A rational local energy for a well with an algebraic tail in three dimensions

(a) A particle in three dimensions has H = −∇² + V with V = −12/(1 + r²) (ħ²/2m = 1). E₀ is its lowest energy. Bound E₀ by Barta's inequality, with a polynomial factor in the positive function, and by a trial state.
(b) As in (a), with V = −36/(1 + r²).

Bounds are rounded outwards (lower ones down, upper ones up). Gaps and percentages come from the rounded numbers as printed.

(a) The ground state has no node, so work among radial states. Here ∇²ψ = ψ″ + 2ψ′/r, with weight r². Put y = 1/(1 + r²) ∈ (0, 1], so that y′ = −2ry², r² = 1/y − 1 and V = −12y.

If ψ > 0 and U = Hψ/ψ, the energy of any gψ is ∫ψ²(g′² + Ug²) with the same weight, so E₀ ≥ inf U.

Take ψ = φ = y^(3/2). Then
  ψ′/φ = −3ry
  ∇²ψ/φ = 6y − 15y²
  U = 15y² − 18y
  U + 27/5 = 27/5 − 18y + 15y² = 15(y − 3/5)² ≥ 0
so E₀ ≥ −27/5 = −5.4.

Take ψ = (1 − y/3)φ with φ = y^(5/3). Then
  ψ′/φ = r(16y²/9 − 10y/3)
  ∇²ψ/φ = 70y/9 − 688y²/27 + 352y³/27
  U = (−178y/9 + 796y²/27 − 352y³/27)/(1 − y/3)
  (3 − y)(U + 41/8) = 123/8 − 1547y/24 + 796y²/9 − 352y³/9 = (y − 5/8)²(1415/36 − 352y/9) + (1/36)(y − 7/8)² + 2y²/9 ≥ 0
so E₀ ≥ −41/8 = −5.125.

Take ψ = (1 − 15y/16 + 5y²/16)φ with φ = y^(17/8). Then
  ψ′/φ = r(−17y/4 + 375y²/64 − 165y³/64)
  ∇²ψ/φ = 221y/16 − 14675y²/256 + 2145y³/32 − 6765y⁴/256
  U = (−413y/16 + 17555y²/256 − 2265y³/32 + 6765y⁴/256)/(1 − 15y/16 + 5y²/16)
  (16 − 15y + 5y²)(U + 39/8) = 78 − 3889y/8 + 17945y²/16 − 2265y³/2 + 6765y⁴/16 = (y − 1/2)²[(6765/16)(y − 757/902)² + 1423/707168] + (6561/784)(y − 211/324)² ≥ 0
so E₀ ≥ −39/8 = −4.875.

Upper bound. The mean energy of any trial state is at least E₀. The state ψ = y^a has ⟨yⁿ⁺¹⟩/⟨yⁿ⟩ = (4a + 2n − 3)/(2(2a + n)), and kinetic energy 3a(4a − 3)/(2(2a + 1)). So ⟨H⟩ = 3a(4a − 3)/(2(2a + 1)) − 3(4a − 3)/a, which has a minimum near a = 1.84, and a = 2 gives E₀ ≤ 3 − 15/2 = −9/2 = −4.5.

A more flexible state does better. Take ψ = (1 − 2y/3)φ with φ = y^(5/2), so that ψ′/φ = r(14y²/3 − 5y). Averaging over the normalized φ², ⟨yⁿ⁺¹⟩/⟨yⁿ⟩ = (2n + 7)/(2(n + 5)), so ⟨y⟩ = 7/10, ⟨y²⟩ = 21/40, ⟨y³⟩ = 33/80 and ⟨y⁴⟩ = 429/1280. Then
  norm = ⟨1 − 4y/3 + 4y²/9⟩ = 1 − 14/15 + 7/30 = 3/10
  kinetic = ⟨25y − 215y²/3 + 616y³/9 − 196y⁴/9⟩ = 35/2 − 301/8 + 847/30 − 7007/960 = 259/320
  potential = ⟨−12y + 16y² − 16y³/3⟩ = −42/5 + 42/5 − 11/5 = −11/5
and E₀ ≤ (259/320 − 11/5)/(3/10) = −445/96 < −4.635.

So −4.875 ≤ E₀ ≤ −4.635, a gap of 5.1% of the binding energy. Numerically (uncertified) E₀ ≈ −4.6780. On the same scale the lower bounds −5.400, −5.125 and −4.875 miss it by 15%, 9.6% and 4.2%, and the upper bounds −4.500 and −4.635 by 3.8% and 0.92%.

(b) Put y = 1/(1 + r²) ∈ (0, 1], so that y′ = −2ry², r² = 1/y − 1 and V = −36y.

Take ψ = φ = y^(5/2). Then
  ψ′/φ = −5ry
  ∇²ψ/φ = 20y − 35y²
  U = 35y² − 56y
  U + 112/5 = 112/5 − 56y + 35y² = 35(y − 4/5)² ≥ 0
so E₀ ≥ −112/5 = −22.4.

Take ψ = (1 − y/2)φ with φ = y^(27/8). Then
  ψ′/φ = r(35y²/8 − 27y/4)
  ∇²ψ/φ = 621y/16 − 2975y²/32 + 1505y³/32
  U = (−1197y/16 + 3551y²/32 − 1505y³/32)/(1 − y/2)
  (2 − y)(U + 87/4) = 87/2 − 1371y/8 + 3551y²/16 − 1505y³/16 = (1 − y)[(1505/16)(y − 1023/1505)² + 951/24080] ≥ 0
so E₀ ≥ −87/4 = −21.75.

Take ψ = (1 − 6y/5 + 13y²/30)φ with φ = y⁴. It is positive, as 1 − 6y/5 + 13y²/30 = (13/30)(y − 18/13)² + 11/65. Then
  ψ′/φ = r(−8y + 12y² − 26y³/5)
  ∇²ψ/φ = 56y − 188y² + 1006y³/5 − 364y⁴/5
  U = (−92y + 1156y²/5 − 1084y³/5 + 364y⁴/5)/(1 − 6y/5 + 13y²/30)
  (30 − 36y + 13y²)(U + 43/2) = 645 − 3534y + 14431y²/2 − 6504y³ + 2184y⁴ = (y − 17/20)²[2184(y − 1163/1820)² + 3259/4550] + (1543/10000 − 37y/500) ≥ 0
so E₀ ≥ −43/2 = −21.5.

Upper bound. The state ψ = y^a has ⟨yⁿ⁺¹⟩/⟨yⁿ⟩ = (4a + 2n − 3)/(2(2a + n)), and kinetic energy 3a(4a − 3)/(2(2a + 1)). So ⟨H⟩ = 3a(4a − 3)/(2(2a + 1)) − 9(4a − 3)/a, which has a minimum near a = 3.08, and a = 3 gives E₀ ≤ 81/14 − 27 = −297/14 < −21.214.

A more flexible state does better. Take ψ = (1 − 2y/3)φ with φ = y⁴, so that ψ′/φ = r(20y²/3 − 8y). Averaging over the normalized φ², ⟨yⁿ⁺¹⟩/⟨yⁿ⟩ = (2n + 13)/(2(n + 8)), so ⟨y⟩ = 13/16, ⟨y²⟩ = 65/96, ⟨y³⟩ = 221/384 and ⟨y⁴⟩ = 4199/8448. Then
  norm = ⟨1 − 4y/3 + 4y²/9⟩ = 1 − 13/12 + 65/216 = 47/216
  kinetic = ⟨64y − 512y²/3 + 1360y³/9 − 400y⁴/9⟩ = 52 − 1040/9 + 18785/216 − 104975/4752 = 2093/1584
  potential = ⟨−36y + 48y² − 16y³⟩ = −117/4 + 65/2 − 221/24 = −143/24
and E₀ ≤ (2093/1584 − 143/24)/(47/216) = −22035/1034 < −21.310.

So −21.500 ≤ E₀ ≤ −21.310, a gap of 1.3% of the zero-point energy (14.7). Numerically (uncertified) E₀ ≈ −21.3301. On the same scale the lower bounds −22.400, −21.750 and −21.500 miss it by 7.3%, 2.9% and 1.2%, and the upper bounds −21.214 and −21.310 by 0.79% and 0.14%.